Free energy of the Ising ferromagnet on the Shastry–Sutherland lattice

The infinite Shastry–Sutherland lattice has sites A, B, C and D in each cell (x,y). The bonds are A–B, A–B(−1,0), A–C, A–C(0,−1), A–D(−1,−1), B–C, B–D, B–D(0,−1), C–D, C–D(−1,0) and their translates, where a bare letter means cell 0. Each site has a spin + or −, and δᵢⱼ is 1 for equal spins and 0 otherwise. The Boltzmann weight has a factor 2^δᵢⱼ for each bond. Up to a shift of the energy's zero, that is H = −ΣJσᵢσⱼ with βJ = 0.347. Z sums these weights on a box of N sites with free boundaries. Bound p = lim (ln Z)/N, which is −βf per site.

Bounds are rounded outwards (lower ones down, upper ones up). Gaps and percentages come from the printed numbers.

Give the states +, − independent probabilities (1/23, 22/23) on every site. By Gibbs–Bogoliubov, p is at least any state's entropy plus its mean log weight, here 0.1788 + 2.2921 ln 2, so p ≥ 1.7675.

Order the sites by y, then x, then letter, and write the weight as a product of one factor W per site, which depends on that site and on a few earlier ones, its shield. Summing over the last site turns its W into a number R(shield), and so on backwards, so each site multiplies Z by between min R and max R. Moving a positive factor from some sites in one W to their translates in another leaves p unchanged, and can make R more even. Each site is numbered 0, and its shield 1, 2, … is the first k of its list, but always includes those before the semicolon, with which it interacts.
A: B(−1,0), C(0,−1), D(−1,−1); D(−1,0), D(0,−1), C(1,−1), D(1,−1), C(2,−1), D(−2,0), C(−1,0)
B: A, D(0,−1); D(−1,0), C(1,−1), D(1,−1), C(2,−1), D(2,−1), D(−2,0), C(−1,0), C(3,−1)
C: B, A, D(−1,0); D(1,−1), D(−2,0), C(1,−1), D(0,−1), C(−1,0), C(2,−1), D(2,−1)
D: C, B; D(1,−1), D(−1,0), C(1,−1), D(0,−1), C(2,−1), D(2,−1), D(−2,0), C(−1,0)
Shield states are listed up to reversing all spins.

With nothing moved, only the sites that interact with site 0 matter.
A: W = 2^(δ₀₁ + δ₀₂ + δ₀₃), so R(+++) = 8 + 1 = 9, R(++−) = R(+−+) = R(+−−) = 4 + 2 = 6.
B: W = 2^(δ₀₁ + δ₀₂), so R(++) = 4 + 1 = 5, R(+−) = 2×2 = 4.
C: W = 2^(δ₀₁ + δ₀₂ + δ₀₃), so R(+++) = 8 + 1 = 9, R(++−) = R(+−+) = R(+−−) = 4 + 2 = 6.
D: W = 2^(δ₀₁ + δ₀₂), so R(++) = 4 + 1 = 5, R(+−) = 2×2 = 4.
Hence 6 × 4 × 6 × 4 ≤ e^(4p) ≤ 9 × 5 × 9 × 5, and 1.589 ≤ p ≤ 1.904.

At k = 2, move factors from 1,3 of A to 0,2 of B; 2,3 of A to 0,3 of C and 1,2 of D to 0,1 of C.
A: W = 2^(δ₀₁ + δ₀₂ + δ₀₃) · (4/5)^(δ₁₃ + δ₂₃), so R(+++) = 128/25 + 16/25 = 144/25, R(++−) = 4 + 2 = 6, R(+−+) = R(+−−) = 16/5 + 8/5 = 24/5.
B: W = 2^(δ₀₁ + δ₀₂) · (5/4)^δ₀₂, so R(++) = 5 + 1 = 6, R(+−) = 2 + 5/2 = 9/2.
C: W = 2^(δ₀₁ + δ₀₂ + δ₀₃) · (5/4)^(δ₀₁ + δ₀₃), so R(+++) = 25/2 + 1 = 27/2, R(++−) = R(+−−) = 5 + 5/2 = 15/2, R(+−+) = 25/4 + 2 = 33/4.
D: W = 2^(δ₀₁ + δ₀₂) · (4/5)^δ₁₂, and R = 16/5 + 4/5 = 4 always.
Hence 24/5 × 9/2 × 15/2 × 4 ≤ e^(4p) ≤ 6 × 6 × 27/2 × 4, and 1.618 ≤ p ≤ 1.894.

At k = 4, move factors from 1,2 of A to 0,4 of B; 1,3 of A to 0,2 of B; 2,3 of A to 0,3 of C; 2,3 of C to 0,4 of A; 1,2 of C to 0,1 of B; 1,3 of C to 0,3 of B and 1,2 of D to 0,1 of C.
A: W = 2^(δ₀₁ + δ₀₂ + δ₀₃) · (5/6)^(δ₁₂ + δ₁₃ + δ₂₃) · (5/4)^δ₀₄, so R(++++) = 625/108 + 125/216 = 1375/216, R(+++−) = 125/27 + 625/864 = 4625/864, R(++−+) = R(+−++) = R(+−−−) = 25/6 + 5/3 = 35/6, R(++−−) = R(+−+−) = R(+−−+) = 10/3 + 25/12 = 65/12.
B: W = 2^(δ₀₁ + δ₀₂) · (6/5)^(δ₀₂ + δ₀₄) · (5/4)^δ₀₁ · (4/3)^δ₀₃, so R(++++) = 48/5 + 1 = 53/5, R(+++−) = 46/5, R(++−+) = 128/15, R(++−−) = 38/5, R(+−++) = 32/5, R(+−+−) = 466/75, R(+−−+) = 3 + 16/5 = 31/5, R(+−−−) = 317/50.
C: W = 2^(δ₀₁ + δ₀₂ + δ₀₃) · (6/5)^δ₀₃ · (4/5)^(−δ₀₁ + δ₁₂ + δ₂₃) · (3/4)^δ₁₃, so R(++++) = R(+++−) = 144/25 + 12/25 = 156/25, R(++−+) = R(++−−) = 4 + 48/25 = 148/25, R(+−++) = R(+−+−) = 9/2 + 3/2 = 6, R(+−−+) = R(+−−−) = 2 + 96/25 = 146/25.
D: W = 2^(δ₀₁ + δ₀₂) · (4/5)^δ₁₂, and R = 16/5 + 4/5 = 4 always.
Hence 4625/864 × 31/5 × 146/25 × 4 ≤ e^(4p) ≤ 1375/216 × 53/5 × 156/25 × 4, and 1.663 ≤ p ≤ 1.858.

Next, arbitrary moved factors are optimized for each side separately, the lower one by a local search, which tries breaking the symmetry only up to k = 9. The upper bound is then the Markov entropy decomposition, which replaces the entropy per site by that of a site given its shield. Gaps are relative to Δ = p − 1.5596, the gain over uniformly random states, which is 0.224 at the midpoint of the best bounds.
k | shield states | p ≥ | p ≤ | gap/Δ | time
2 | 12 | 1.775 | 1.867 | 41% | 0.1 s
3 | 16 | 1.776 | 1.840 | 29% | 0.1 s
4 | 32 | 1.777 | 1.829 | 23% | 0.2 s
5 | 64 | 1.778 | 1.806 | 13% | 0.2 s
6 | 128 | 1.779 | 1.798 | 8.5% | 0.4 s
7 | 256 | 1.779 | 1.794 | 6.7% | 0.7 s
8 | 512 | 1.779 | 1.791 | 5.4% | 1 s
9 | 1,024 | 1.7798 | 1.7890 | 4.1% | 8 s
10 | 2,048 | 1.7798 | 1.7875 | 3.4% | 7 s

The table's best lower bound uses factors that break the symmetry as the product state does. The symmetric ones found give only 1.765. The Bethe approximation, 1.7752, lies 2.1% of Δ below the best lower bound. At k = 8, the upper bound is 1.904 with nothing moved, no better with one-site factors, 1.794 with pairs, no better with triples and 1.791 with four-site factors, as with all factors.

The local distribution that attains the k = 10 upper bound has, uncertified, ⟨δᵢⱼ⟩ = 0.853, against 0.917 in the product state. With the weight 2^(δᵢⱼ) changed to w^(δᵢⱼ), w = 5/3 gives p ≤ 1.4368 and w = 12/5 gives p ≤ 2.2053. As p is convex in ln w, with slope (5/2)⟨δᵢⱼ⟩, chords to p ≥ 1.7798 prove 0.75 ≤ ⟨δᵢⱼ⟩ ≤ 0.94, averaged over bonds. For the entropy s = p − (5/2)⟨δᵢⱼ⟩ ln(2) that means 0.15 ≤ s ≤ 0.49, out of ln 2 = 0.693.